Anharmonic zero-point energy of FBeCl

In dimensionless normal coordinates q ∈ ℝ⁴, without rotational and Coriolis terms, model FBeCl by H = Σωᵢ(pᵢ² + qᵢ²)/2 + V₃ + V₄ + 0.4Σqᵢ⁶, with pᵢ = −i∂ᵢ. In cm⁻¹, ω₁ = 1394 (Be–F stretch), ω₂ = 515 (Be–Cl stretch), ω₃ = 293 (bend) and ω₄ = 293 (bend), and

V₃ = −48q₁³ − 105q₁²q₂ + 19q₁q₂² + 74(q₁q₃² + q₁q₄²) − 16q₂³ + 56(q₂q₃² + q₂q₄²),
V₄ = 5.7(q₁⁴ + q₃⁴ + q₄⁴) + 7.6q₁²q₂² − 27(q₁²q₃² + q₁²q₄²) − 8.2(q₁q₂q₃² + q₁q₂q₄²) + 0.66q₂⁴ − 6(q₂²q₃² + q₂²q₄²) + 11q₃²q₄².

These are the leading terms, rounded, of a fit to B3LYP/def2-TZVPP gradients, and the sextic wall is added by hand. Bound the lowest eigenvalue E. All claims are about this model, not about experiment.

Bounds, including any figure marked "at least", are rounded outwards (lower ones down, upper ones up), and the threshold for t is rounded up. Widths and percentages come from the printed numbers.

The wall is needed. Without it, the potential along q = t(−1, 0, 1, 0) is 843.5t² − 26t³ − 15.6t⁴, negative beyond t = 6.57, so a wave packet moved out there has arbitrarily low energy.

The harmonic ground state has energy 1247.5, plus ¾(17.1 + 0.66) + ¼(7.6 − 54 − 12 + 11) = 1.47 from V₄ and 3 from the wall. So E ≤ 1251.97. At second order, V₃'s mean slopes lower this by 11.5²/2788 + 20.5²/1030 = 0.455, and its three-quantum states by 4.216 (0.834 from q₁²q₂). The result, 1247.299, is no bound.

For polynomials Wᵢ(q), ‖(∂ᵢ + Wᵢ)ψ‖² ≥ 0 says that pᵢ² ≥ ∂ᵢWᵢ − Wᵢ². So E ≥ L if the potential plus Σωᵢ(∂ᵢWᵢ − Wᵢ²)/2 − L is a sum of squares. A semidefinite program finds W and Gram matrices of sizes 16, 8, 8 and 3, which are then made exact and checked. The slack is the distance from L to the best upper bound, 1247.05, relative to the 4.92 by which the harmonic state lies above that.

terms in Wᵢ | coefficients | L | slack | time
linear | 8 | 803.9 | 9010% | 100 ms
linear, and qᵢ², qᵢ³ | 14 | 1085.5 | 3280% | 100 ms
any quadratic (without qᵢ³) | 22 | 1098.9 | 3010% | 100 ms
cubic in qᵢ and one other mode | 42 | 1243.7 | 68% | 100 ms
any cubic | 48 | 1245.6 | 29% | 200 ms

Ritz's method gives E ≤ 1251.31 with up to 2 quanta (15 states), 1247.10 with up to 4 quanta (70 states), 1247.06 with up to 6 quanta (210 states) and 1247.05 with up to 14 quanta (3060 states).

The last certificate's largest terms are

W₁ ≈ 0.9979q₁ − 0.0641q₁q₂ + 0.0344q₃² + 0.0344q₄² − 0.0342q₁²
W₂ ≈ 1.0042q₂ − 0.0569 + 0.0471q₃² + 0.0471q₄² − 0.0303q₂²
W₃ ≈ 0.9984q₃ + 0.1062q₂q₃ + 0.0911q₁q₃ − 0.03q₁²q₃ + 0.0179q₃³
W₄ ≈ 0.9984q₄ + 0.1062q₂q₄ + 0.0911q₁q₄ − 0.03q₁²q₄ + 0.0179q₄³

To first order, −105q₁²q₂ calls for 2·(−105)/3303 = −0.064 as the coefficient of q₁q₂ in W₁; the optimum has −0.064. The dual program is a relaxation: it minimizes the energy over moments of q that obey just these inequalities. The next table gives the fall in L when one Wᵢ alone is kept linear, and uncertified moments for linear W / cubic W / the best Ritz state.

mode | loss | ⟨q⟩ | ⟨q²⟩ | ⟨q⁴⟩
1 (1394) | 130 | −0.132 / −0.008 / −0.008 | 0.826 / 0.508 / 0.506 | 11.57 / 0.77 / 0.77
2 (515) | 11 | −0.118 / 0.040 / 0.039 | 0.810 / 0.509 / 0.506 | 7.99 / 0.77 / 0.77
3 (293) | 2.0 | 0 | 0.900 / 0.496 / 0.493 | 17.60 / 0.75 / 0.72
4 (293) | 2.0 | 0 | 0.900 / 0.496 / 0.493 | 17.60 / 0.75 / 0.72

Of the first row's slack, the second row (one-mode terms) removes 64%, and the fourth (those and pairs of modes) 99.24%. For this model of FBeCl, 1245.6 ≤ E ≤ 1247.05, a width of 0.12% of E. The harmonic value 1247.5 is too high by at least 0.45, and the second-order one is too high by at least 0.24. With the wall raised from 0.4, the same methods give [1249.3, 1252.7] (width 3.4) at 1.2 and [1260.9, 1269.8] (width 8.9) at 4.

Gaps and ratios use the printed bounds unless stated. Intermediate decimals and uncertified values are each rounded from full precision, but the second-order result uses the printed terms. The final lower bound is the row 'any cubic', and needs its whole certificate, not just the terms printed.